Relaxation rate of a birth–death process with cooperatively repressed production

A count n = 0, 1, 2, … rises by one at rate b(n) = 6n²/(n² + 4) + 100/(n² + 4) (cooperative self-activation + cooperatively repressed production) and falls by one at rate d(n) = n (decay). Bound the generator's gap Δ, with no cut-off on n.

Bounds are rounded outwards (lower ones down, upper ones up), and the constant B in Hardy's inequality is rounded up. Percentages come from the printed bounds.

For any observable f, the differences f(n+1) − f(n) decay under a tridiagonal matrix whose row n is −d(n), a(n) = b(n) + d(n+1), −b(n+1). Constants drop out, so its lowest level is Δ. A positive trial vector with successive ratios v(n) gives Chen's Barta-type bound Δ ≥ inf κ(n), κ = a(n) − d(n)/v(n−1) − b(n+1)v(n).
With v = 1, κ = (n⁴ + 2n³ + 9n² + 160n + 96)/[(n² + 2n + 5)(n² + 4)], and runs 4.8, 6.7, 121/26, 198/65, 2.18, 1.72, …. Its infimum is the limit n → ∞, so Δ ≥ 1.
With v = 21/20, κ = (10n⁵ + 167n⁴ + 384n³ + 605n² + 33296n + 15708)/[210(n² + 2n + 5)(n² + 4)], and runs 3.74, 5.973, 4.157, 2.699, 1.939, 1.564, 1.380, 1.294, 1.260, 1.255, 1.269, 1.293, …. Its least value is at n = 9, so Δ ≥ 1.25.

From π(n+1)/π(n) = b(n)/d(n+1), the equilibrium π runs 0.000013, 0.00034, 0.0036, 0.018, 0.055, 0.107, 0.154, 0.174, 0.162, 0.128, 0.088, 0.054, 0.030, 0.015, 0.0068, 0.0029, …, with median 7. Hardy's inequality gives Δ ≥ 1/(4B), where B is the largest product of a tail's probability and the resistance Σ1/(πb) between it and the median. From the unrounded π, the largest on each side are 0.184 × 1.90 for n ≤ 5 and 0.198 × 2.78 for n ≥ 10. So Δ ≥ 1/(4 × 0.551) ≥ 0.453.

To force κ ≥ x, take p(n) = b(n+1)v(n) from the pivots p(n) = a(n) − x − b(n)d(n)/p(n−1):
n | b | d | a | p at x = 1.36, rounded down | at 1.37, up
0 | 25 | 0 | 26 | 24.64 | 24.63
1 | 21.2 | 1 | 23.2 | 20.97 | 20.97
2 | 15.5 | 2 | 18.5 | 15.66 | 15.66
3 | 154/13 | 3 | 206/13 | 12.21 | 12.21
4 | 9.8 | 4 | 14.8 | 10.22 | 10.22
5 | 250/29 | 5 | 424/29 | 9.043 | 9.034
6 | 7.9 | 6 | 14.9 | 8.298 | 8.284
7 | 394/53 | 7 | 818/53 | 7.802 | 7.783
8 | 121/17 | 8 | 274/17 | 7.459 | 7.432
9 | 586/85 | 9 | 1436/85 | 7.215 | 7.176
10 | 175/26 | 10 | 461/26 | 7.041 | 6.982
11 | 6.608 | 11 | 18.608 | 6.924 | 6.828
12 | 241/37 | 12 | 722/37 | 6.864 | 6.697
13 | 1114/173 | 13 | 3536/173 | 6.883 | 6.57
14 | 6.38 | 14 | 21.38 | 7.043 | 6.415
15 | 1450/229 | 15 | 5114/229 | 7.486 | 6.157
16 | 409/65 | 16 | 1514/65 | 8.483 | 5.571
17 | 1834/293 | 17 | 7108/293 | – | 3.789
18 | 511/82 | 18 | 2069/82 | – | −5.742
As p(16) ≥ (4/3)b(17), continue with v = 4/3. Then κ(17 + j) − 1.36 ≥ (75j⁵ + 5817j⁴ + 178065j³ + 2666015j² + 19298900j + 53062168)/[300(j² + 34j + 293)(j² + 36j + 328)] ≥ 0, so Δ ≥ 1.36. The pivot −5.742 shows that a finite block has a level at or below 1.37, so Δ ≤ 1.37.

The same two tests, with x optimized:
pivots kept | tail v | Δ ≥ | Δ ≤ | width over the best upper bound | seconds
3 | 21/20 | 1.25 | 14.2 | 947% | 0.1
7 | 21/20 | 1.25 | 3.88 | 192% | 0.1
10 | 11/10 | 1.319 | 2.07 | 55% | 0.1
14 | 21/20 | 1.3659 | 1.450 | 6.2% | 0.2
17 | 21/20 | 1.36709 | 1.3761 | 0.66% | 0.1
21 | 21/20 | 1.36736 | 1.36754 | 0.013% | 0.2
24 | 21/20 | 1.36737 | 1.36738 | <0.001% | 0.2

So 1.36737 ≤ Δ ≤ 1.36738, a width of under 0.001% of the upper bound. Hardy reaches 33% of that bound, and v = 21/20 reaches 91%. The test function n has ⟨b⟩/Var n ≈ 7.60/5.41, about 1.03 times that bound (uncertified).